Barta's bound for the Heisenberg model on an 8-site fragment of the simple cubic lattice

For 8 spins 1/2, H = Σ Sᵢ·Sⱼ over 9 bonds: 1–4, 2–4, 3–4, 3–5, 3–7, 4–6, 4–8, 5–6, 7–8. Bound the lowest energy E with total Sᶻ = 1, and the step from E to the lowest energy with Sᶻ = 2.

Bounds are rounded outwards (lower ones down, upper ones up) unless marked “about”. Errors and the step's range come from the printed bounds.

Rotating the sublattice {4,5,7} by π about z (Marshall) makes every exchange element −1/2, so E ≥ min Hψ/ψ for any ψ > 0 on the 56 configurations with 3 spins down. By Lieb–Mattis the ground state has spin (5 − 3)/2 = 1, so E is its energy. If a counts antiparallel bonds, ψ = 1 has Hψ/ψ = 2.25 − a. As a is at most 9 and averages 9×2×3×5/(8×7) = 135/28, −6.75 ≤ E ≤ −2.571.

Take ψ = tᵃ with t = 1.32. Exchanging an antiparallel bond's spins adds −½t^(the change in a) to the diagonal energy. The worst configuration at each a:
a | configurations | down spins of the worst | Hψ/ψ
9 | 1 | {4,5,7} | −2.25 − ½(2t⁻² + 2t⁻³ + 2t⁻⁴ + 2t⁻⁵ + t⁻⁶) ≥ −3.933
7 | 3 | {4,6,7} | −1.25 − ½(t² + t⁻¹ + 4t⁻² + t⁻³) ≥ −3.866
6 | 12 | {3,4,6} | −0.75 − ½(2t + 3 + t⁻¹) ≥ −3.949
5 | 16 | {4,6,8} | −0.25 − ½(3t² + 2) ≥ −3.864
4 | 16 | {5,6,7} | 0.25 − ½(t⁵ + t + 1 + t⁻¹) ≥ −3.293
3 | 8 | {3,5,7} | 0.75 − ½(t⁶ + 2t²) ≥ −3.638
So E ≥ −3.949. Raising t worsens the row a = 6, and lowering it a = 9. Numerically, those values of a hold 16% and 40% of the true state's weight.

For comparison, H is the sum of the stars of 2 and 5 bonds around {4,5,7}, with the minima −(2 + 2)/4 and −(5 + 2)/4, so E ≥ −2×1 − 1.75 = −3.75.

The eigenvector certifies −3.52816 ≤ E ≤ −3.52815. Barta's and Rayleigh's bounds, each optimized, with parameters counted after symmetry and errors relative to that upper end:
  tᵃ (1 parameter): −3.947 (12%) and −3.281 (7.0%)
  a factor per bond and site (9 parameters): −3.619 (2.6%) and −3.514 (0.40%)
  + pairs at distance 2 (13 parameters): −3.573 (1.3%) and −3.5246 (0.10%)
  + all pairs (13 parameters): −3.573 (1.3%) and −3.5246 (0.10%)
Rayleigh's best t is about 1.501, and at its unrounded value Barta's bound is about −7.2.

With 2 spins down, such functions give [−2.55409, −2.55408]. So by them alone the step lies between −2.55409 + 3.5246 = 0.97051 and −2.55408 + 3.573 = 1.01892. That sector's eigenvector certifies [−2.55409, −2.55408], and the two eigenvectors narrow the difference to [0.97406, 0.97408].